Two-electron density-matrix bounds for thiazole (C₃H₃NS), (6e, 6o)

The model geometry is planar Cs, with these bond lengths in Å: C1–C2 1.36; C1–N 1.35; C2–S 1.72; C3–S 1.74; C3–N 1.28; C1–H1 1.07; C2–H2 1.07; C3–H3 1.07. Angles: N–C1–C2 115°, S–C2–C1 110°, H1–C1–C2 126°, H2–C2–C1 129°, H3–C3–N 124°. H is the Coulomb Hamiltonian of 6 electrons in the 6 natural orbitals of a ¹A′ CASSCF/cc-pVDZ solution, with 19 inner orbitals (16 a′, 3 a″) kept full. This finite model is defined by its integrals in double precision, and its lower bounds say nothing about the continuum.

Orbitals (Cs labels; main atomic weights):
1 (a′): σ(C1–N, C1–H1); N 2p 29%, C1 2s 23%, C1 2p 22%
2 (a′): σ(C1–N, C1–H1); C1 2p 49%, H1 1s 25%
3 (a″): π(C3–N); N 2p 56%, C3 2p 34%
4 (a″): π*(C3–N); C3 2p 43%, N 2p 41%
5 (a′): σ*(C1–N, C1–H1); C1 2s 33%, H1 1s 30%, C1 2p 14%
6 (a′): σ*(C1–N, C1–H1); C1 2p 46%, H1 1s 24%

The determinant Φ with occupations |222000⟩ lies at −567.3192 hartree. E is H's lowest singlet eigenvalue, in millihartree (mEh) from there, and −E will be called the correlation energy. How closely does each positivity condition bound E, and what does it forbid?

Energy bounds are rounded outwards (lower ones down, upper ones up). The gaps and percentages that follow come from the printed numbers, and are rounded down where marked ≥.

⟨H⟩ is linear in the one- and two-electron density matrices (the moments), so its minimum under conditions that every state obeys is a lower bound, here certified in interval arithmetic. The minimizing moments are called the optimum. With annihilators a, occupations n = a†a and their total N, ⟨B†B⟩ ≥ 0 for any linear combination B of monomials aa (D), a†a† (Q) or a†a (G). For aaa (T1) or a†aa (T2), the three-electron terms cancel in ⟨B†B + BB†⟩ ≥ 0. The moments are spin-invariant, and obey the sum rules ⟨X(N − 6)⟩ = ⟨XS_z⟩ = 0 for X = 1 or a†a. So the 6 electrons form 6 singlet and 9 triplet pairs, as do the 6 holes. The 204 distinct moments fill blocks of these sizes.
operators | A′ | A″
D, Q, spin 0 | 13 | 8
D, Q, spin 1 | 7 | 8
G, spin 0 | 20 | 16
G, spin 1 | 20 | 16
T1, spin 1/2 | 36 | 34
T1, spin 3/2 | 8 | 12
T2, spin 1/2 | 112 | 104
T2, spin 3/2 | 44 | 46

H couples Φ by V = 143 mEh to a function with occupations |220200⟩ that lies Δ = 875 above it, so those two alone reach about Δ/2 − √(V² + Δ²/4) = −23. Full CI (95 ¹A′ functions) gives a state Ψ with the leading weights |222000⟩ 0.960, |220200⟩ 0.021, |112011⟩ 0.0055, |202002⟩ 0.0027, |022020⟩ 0.0025, |202020⟩ 0.0017 and occupations 1.986, 1.982, 1.952, 0.048, 0.017, 0.015. Ψ proves E ≤ −61.7668 and is numerically exact, so a lower bound's gap to that is its own slack. Among cheaper upper bounds, CISD (31 functions) gives −60.22, CISDT (64 functions) gives −60.30 and CISDTQ (89 functions) gives −61.7578.

In the ladder, Pauli caps each spin orbital at one electron. An eigenvalue is the least value of a condition's mean square over B with coefficients of norm 1, and the last column has those below −10⁻⁵ of the next two conditions, at each optimum.
conditions | E ≥ | gap | gap over −E | seconds | eigenvalues
D | −2193 | 2131.2332 | 3450% | 0.03 | Q −2.0, G −6.0
D+Pauli | −1376 | 1314.2332 | 2128% | 0.03 | Q −1.0, G −2.6
DQ | −172.7 | 110.9332 | 180% | 0.04 | G −0.22, T1 −0.091
DG | −65.79 | 4.0232 | 6.5% | 0.06 | Q −0.018, T1 −0.017
DQG | −64.35 | 2.5832 | 4.2% | 0.08 | T1 −0.0025, T2 −0.0039
DQG+T1 | −62.259 | 0.4922 | 0.80% | 0.2 | T2 −0.00057
DQG+T2 | −61.8405 | 0.0737 | 0.12% | 0.6 | –
DQG+T1+T2 | −61.8400 | 0.0732 | 0.12% | 0.7 | –

D alone lets orbital 2 [σ(C1–N, C1–H1)] hold 2.89 electrons, and Pauli closes 38% of the D gap.

The D+Pauli optimum violates Q, for example on orbitals 1, 2 [σ(C1–N, C1–H1)]. Take B₁ = a†₂↑a†₂↓ and B₂ = a†₁↑a†₁↓.
rounded mean of | Ψ | D+Pauli
B₁†B₁ = (1−n₂↑)(1−n₂↓) = 1 − n₂↑ − n₂↓ + n₂↑n₂↓ | 0.005 | 0.283
B₂†B₂ = (1−n₁↑)(1−n₁↓) = 1 − n₁↑ − n₁↓ + n₁↑n₁↓ | 0.003 | −0.111
B₁†B₂ = a₂↓a₂↑a†₁↑a†₁↓ = a†₁↑a†₁↓a₂↓a₂↑ | 0.003 | −1.053
The last column's −0.111 for B₂ is already impossible, and the cross term makes it worse. For B = B₁ + B₂, ⟨B†B⟩ = 0.283 − 0.111 − 2×1.053 = −1.934, against 0.014 in Ψ. In all, Q closes 92% of the D+Pauli gap. Imposing this 2×2 block alone gives E ≥ −1163, or 18% of the gain from Q. All of Q on these 2 orbitals gives E ≥ −671, or 59% of that gain.

The DQ optimum violates G, for example on orbital 4 [π*(C3–N)]. For B = a†₄↑a₄↓, B†B = (1−n₄↑)n₄↓ = n₄↓ − n₄↑n₄↓ has the mean 0.002 in Ψ, but −0.012 in that optimum. In all, G closes 98% of the DQ gap. Imposing this inequality alone gives E ≥ −171.1, or 1.5% of the gain from G.

The DG optimum violates Q, for example on orbitals 1 [σ(C1–N, C1–H1)], 3 [π(C3–N)] and 4 [π*(C3–N)]. Take B₁ = a†₁↑a†₁↓ and B₂ = a†₃↑a†₄↓.
rounded mean of | Ψ | DG
B₁†B₁ = (1−n₁↑)(1−n₁↓) = 1 − n₁↑ − n₁↓ + n₁↑n₁↓ | 0.0032 | 0.0020
B₂†B₂ = (1−n₃↑)(1−n₄↓) = 1 − n₃↑ − n₄↓ + n₃↑n₄↓ | 0.0020 | 0.0017
B₁†B₂ = a₁↓a₁↑a†₃↑a†₄↓ = a†₃↑a†₄↓a₁↓a₁↑ | 0.0000 | 0.0050
In the last column the cross term's size exceeds the Cauchy–Schwarz limit √(0.0020×0.0017) = 0.0018. For B = B₁ − B₂, ⟨B†B⟩ = 0.0020 + 0.0017 − 2×0.0050 = −0.0063, against 0.0052 in Ψ. In all, Q closes 36% of the DG gap. Imposing this 2×2 block alone gives E ≥ −65.77, or 1.4% of the gain from Q. All of Q on these 3 orbitals gives E ≥ −65.72, or 4.9% of that gain.

The DQG optimum violates T1, for example on orbitals 1, 2 [σ(C1–N, C1–H1)] and 5, 6 [σ*(C1–N, C1–H1)]. Take B₁ = a₆↑a₁↓a₁↑ and B₂ = a₅↑a₂↑a₁↓ (braces are anticommutators).
rounded mean of | Ψ | DQG
{B₁†, B₁} = n₁↑n₁↓n₆↑ + (1−n₁↑)(1−n₁↓)(1−n₆↑) = 1 − n₁↑ − n₁↓ − n₆↑ + n₁↑n₁↓ + n₁↑n₆↑ + n₁↓n₆↑ | 0.0060 | 0.0083
{B₂†, B₂} = n₁↓n₂↑n₅↑ + (1−n₁↓)(1−n₂↑)(1−n₅↑) | 0.0039 | 0.0018
{B₁†, B₂} = −[n₁↓ + (1−n₁↓)]a†₁↑a†₆↑a₅↑a₂↑ = −a†₁↑a†₆↑a₅↑a₂↑ | −0.0047 | −0.0049
In the last column the cross term's size exceeds the Cauchy–Schwarz limit √(0.0083×0.0018) = 0.0039. For B = B₁ + 2B₂, ⟨B†B + BB†⟩ = 0.0083 + 4×0.0018 − 4×0.0049 = −0.0041, against 0.0028 in Ψ. In all, T1 closes 81% of the DQG gap. Imposing this 2×2 block alone gives E ≥ −64.13, or 11% of the gain from T1. All of T1 on these 4 orbitals gives E ≥ −63.533, or 39% of that gain.

The DQG optimum violates T2, for example on orbitals 1 [σ(C1–N, C1–H1)], 3 [π(C3–N)], 4 [π*(C3–N)] and 6 [σ*(C1–N, C1–H1)]. Take B₁ = a†₃↓a₃↑a₁↑ and B₂ = a†₆↓a₄↑a₃↑.
rounded mean of | Ψ | DQG
{B₁†, B₁} = n₁↑n₃↑(1−n₃↓) + (1−n₁↑)(1−n₃↑)n₃↓ = n₃↓ + n₁↑n₃↑ − n₁↑n₃↓ − n₃↑n₃↓ | 0.0017 | 0.0016
{B₂†, B₂} = n₃↑n₄↑(1−n₆↓) + (1−n₃↑)(1−n₄↑)n₆↓ | 0.0002 | −0.0001
{B₁†, B₂} = −[n₃↑ + (1−n₃↑)]a†₁↑a†₆↓a₄↑a₃↓ = −a†₁↑a†₆↓a₄↑a₃↓ | −0.0001 | −0.0012
The last column's −0.0001 for B₂ is already impossible, and the cross term makes it worse. For B = B₁ + B₂, ⟨B†B + BB†⟩ = 0.0016 − 0.0001 − 2×0.0012 = −0.0009, against 0.0017 in Ψ. In all, T2 closes 97% of the DQG gap. Imposing this 2×2 block alone gives E ≥ −64.33, or 0.8% of the gain from T2. All of T2 on these 4 orbitals gives E ≥ −64.24, or 4.4% of that gain.

T2 closes 85% of the DQG+T1 gap. Its eigenvalue −0.00057 at that optimum belongs to B = 0.51 a†₃↓a₄↓a₃↑ − 0.47 n₄↑a₃↑ − 0.31 a†₄↓a₄↑a₃↓ − 0.27 n₃↑a₄↑ + 0.24 n₃↓a₄↑ + …

The optima's moments, here and above, are uncertified. In this selection, n with no arrow counts both spins, and S is an orbital's spin.
rounded mean of | Ψ | DQG+T1+T2 | DQG+T1 | DQG | DQ
n₁ | 1.986 | 1.986 | 1.986 | 1.984 | 1.947
n₂ | 1.982 | 1.982 | 1.981 | 1.982 | 1.943
n₃ | 1.952 | 1.952 | 1.951 | 1.950 | 1.934
n₄ | 0.048 | 0.048 | 0.049 | 0.051 | 0.066
n₅ | 0.017 | 0.017 | 0.018 | 0.017 | 0.054
n₆ | 0.015 | 0.015 | 0.015 | 0.017 | 0.056
a†₄↑a†₄↓a₃↓a₃↑ | −0.146 | −0.146 | −0.147 | −0.150 | −0.209
a†₆↑a†₆↓a₂↓a₂↑ | −0.053 | −0.053 | −0.054 | −0.064 | −0.161
a†₅↑a†₅↓a₁↓a₁↑ | −0.050 | −0.050 | −0.051 | −0.064 | −0.159
S₁·S₂ | −0.004 | −0.004 | −0.004 | −0.003 | −0.007
S₅·S₆ | −0.004 | −0.004 | −0.004 | −0.003 | −0.006

So −61.8400 ≤ E ≤ −61.7668. CISD provably holds at least 60.22/64.35 ≥ 93.5% of the correlation energy by DQG, and 60.22/61.8400 ≥ 97.3% by DQG+T1+T2.